Diamagnetism and the Landau bound combined

(a) A particle in the plane has H = Π² + V, where Π = p − A and ħ = 2m = 1. The field curl A is B = 3r/2 + 6, and V = 2r⁴. Enclose its lowest energy E₀ over all angular momenta.
(b) As in (a), with V = 3r⁴.
(c) As in (a), with V = 4r⁴.

Bounds are rounded outwards (lower ones down, upper ones up). Gaps and percentages come from the rounded numbers as printed.

(a) As [Π₁, Π₂] = iB, Π² − B is a square. By the diamagnetic inequality also Π² ≥ div W − W² for any radial field W, with div W = W′ + W/r. Mixing them in shares θ and 1 − θ gives H ≥ U = V + θB + (1 − θ)(div W − W²).

θ = 1 has U = 2r⁴ + 3r/2 + 6, and so E₀ ≥ 6.

θ = 0 with W = r²/2 + 3r/2 has
  U = 2r⁴ + (−r⁴/4 − 3r³/2 − 9r²/4 + 3r/2 + 3) = 7r⁴/4 − 3r³/2 − 9r²/4 + 3r/2 + 3
  U − 9/4 = 7r⁴/4 − 3r³/2 − 9r²/4 + 3r/2 + 3/4 = r(r − 7/6)²(7r/4 + 31/12) + (67/48)(r − 13/18)² + 341/15552 ≥ 0
so E₀ ≥ 9/4 = 2.25.

θ = 9/10 with W = 9r/2 + 1/4 has
  U = 2r⁴ + (9/10)(3r/2 + 6) + (1/10)(−81r²/4 − 9r/4 + 143/16 + 1/(4r)) = 2r⁴ − 81r²/40 + 9r/8 + 1007/160 + 1/(40r)
  r(U − 261/40) = 2r⁵ − 81r³/40 + 9r²/8 − 37r/160 + 1/40 = (r − 1/2)²[(r − 1/4)²(2r + 8/5) + 7r²/5 + 3r/20] ≥ 0
so E₀ ≥ 261/40 > 6.52.

Upper bound. Take A azimuthal, of size r²/2 + 3r. Radial states see the potential 9r⁴/4 + 3r³ + 9r². The state ψ = e^(−a²r²/2) has ⟨rⁿ⁺²⟩/⟨rⁿ⟩ = (n + 2)/(2a²) and ⟨r⟩ = √π/(2a), and kinetic energy a². So ⟨H⟩ = a² + 9/(2a⁴) + 9√π/(4a³) + 9/a², which has a minimum near a = 1.95, and a = 2 gives E₀ ≤ 4 + 9/32 + 9√π/32 + 9/4 = 209/32 + 9√π/32 < 7.03.

So 6.52 ≤ E₀ ≤ 7.03, a gap of 7.6% of ⟨Π²⟩ (6.74). Numerically (uncertified) E₀ ≈ 7.011. On the same scale the lower bounds 6.00, 2.25 and 6.52 miss it by 15%, 71% and 7.3%, and the upper by 0.28%.

(b) θ = 1 has U = 3r⁴ + 3r/2 + 6, and so E₀ ≥ 6.

θ = 0 with W = r²/2 + 3r/2 has
  U = 3r⁴ + (−r⁴/4 − 3r³/2 − 9r²/4 + 3r/2 + 3) = 11r⁴/4 − 3r³/2 − 9r²/4 + 3r/2 + 3
  U − 3 = 11r⁴/4 − 3r³/2 − 9r²/4 + 3r/2 = r(r − 2/3)²(11r/4 + 7/6) + r(r − 23/24)² + 109r/1728 ≥ 0
so E₀ ≥ 3.

θ = 9/10 with W = 19r/4 + 1/4 has
  U = 3r⁴ + (9/10)(3r/2 + 6) + (1/10)(−361r²/16 − 19r/8 + 151/16 + 1/(4r)) = 3r⁴ − 361r²/160 + 89r/80 + 203/32 + 1/(40r)
  r(U − 176/27) = 3r⁵ − 361r³/160 + 89r²/80 − 151r/864 + 1/40 = (r − 1/2)²[(r − 1/5)²(3r + 5/2) + 839r²/540 + 3137r/5400] + 79r⁴/540 + 211r³/1440 ≥ 0
so E₀ ≥ 176/27 > 6.518.

Upper bound. Take A azimuthal, of size r²/2 + 3r. Radial states see the potential 13r⁴/4 + 3r³ + 9r². The state ψ = e^(−a²r²/2) has ⟨rⁿ⁺²⟩/⟨rⁿ⟩ = (n + 2)/(2a²) and ⟨r⟩ = √π/(2a), and kinetic energy a². So ⟨H⟩ = a² + 13/(2a⁴) + 9√π/(4a³) + 9/a², which has a minimum near a = 1.98, and a = 2 gives E₀ ≤ 4 + 13/32 + 9√π/32 + 9/4 = 213/32 + 9√π/32 < 7.155.

So 6.518 ≤ E₀ ≤ 7.155, a gap of 9.4% of ⟨Π²⟩ (6.76). Numerically (uncertified) E₀ ≈ 7.1421. On the same scale the lower bounds 6.000, 3.000 and 6.518 miss it by 17%, 61% and 9.2%, and the upper by 0.19%.

(c) θ = 1 has U = 4r⁴ + 3r/2 + 6, and so E₀ ≥ 6.

θ = 0 with W = r²/2 + 2r has
  U = 4r⁴ + (−r⁴/4 − 2r³ − 4r² + 3r/2 + 4) = 15r⁴/4 − 2r³ − 4r² + 3r/2 + 4
  U − 3 = 15r⁴/4 − 2r³ − 4r² + 3r/2 + 1 = r(r − 9/10)²(15r/4 + 19/4) + (121/80)(r − 4/5)² + 29r/400 + 4/125 ≥ 0
so E₀ ≥ 3.

θ = 9/10 with W = 6r has
  U = 4r⁴ + (9/10)(3r/2 + 6) + (1/10)(12 − 36r²) = 4r⁴ − 18r²/5 + 27r/20 + 33/5
  U − 33/5 = 4r⁴ − 18r²/5 + 27r/20 = 4r²(r − 1/2)² + 4r(r − 23/40)² + 11r/400 ≥ 0
so E₀ ≥ 33/5 = 6.6.

Upper bound. Take A azimuthal, of size r²/2 + 3r. Radial states see the potential 17r⁴/4 + 3r³ + 9r². The state ψ = e^(−a²r²/2) has ⟨rⁿ⁺²⟩/⟨rⁿ⟩ = (n + 2)/(2a²) and ⟨r⟩ = √π/(2a), and kinetic energy a². So ⟨H⟩ = a² + 17/(2a⁴) + 9√π/(4a³) + 9/a², which has a minimum near a = 2.01, and a = 2 gives E₀ ≤ 4 + 17/32 + 9√π/32 + 9/4 = 217/32 + 9√π/32 < 7.28.

So 6.60 ≤ E₀ ≤ 7.28, a gap of 10% of ⟨Π²⟩ (6.78). Numerically (uncertified) E₀ ≈ 7.266. On the same scale the lower bounds 6.00, 3.00 and 6.60 miss it by 19%, 63% and 9.8%, and the upper by 0.21%.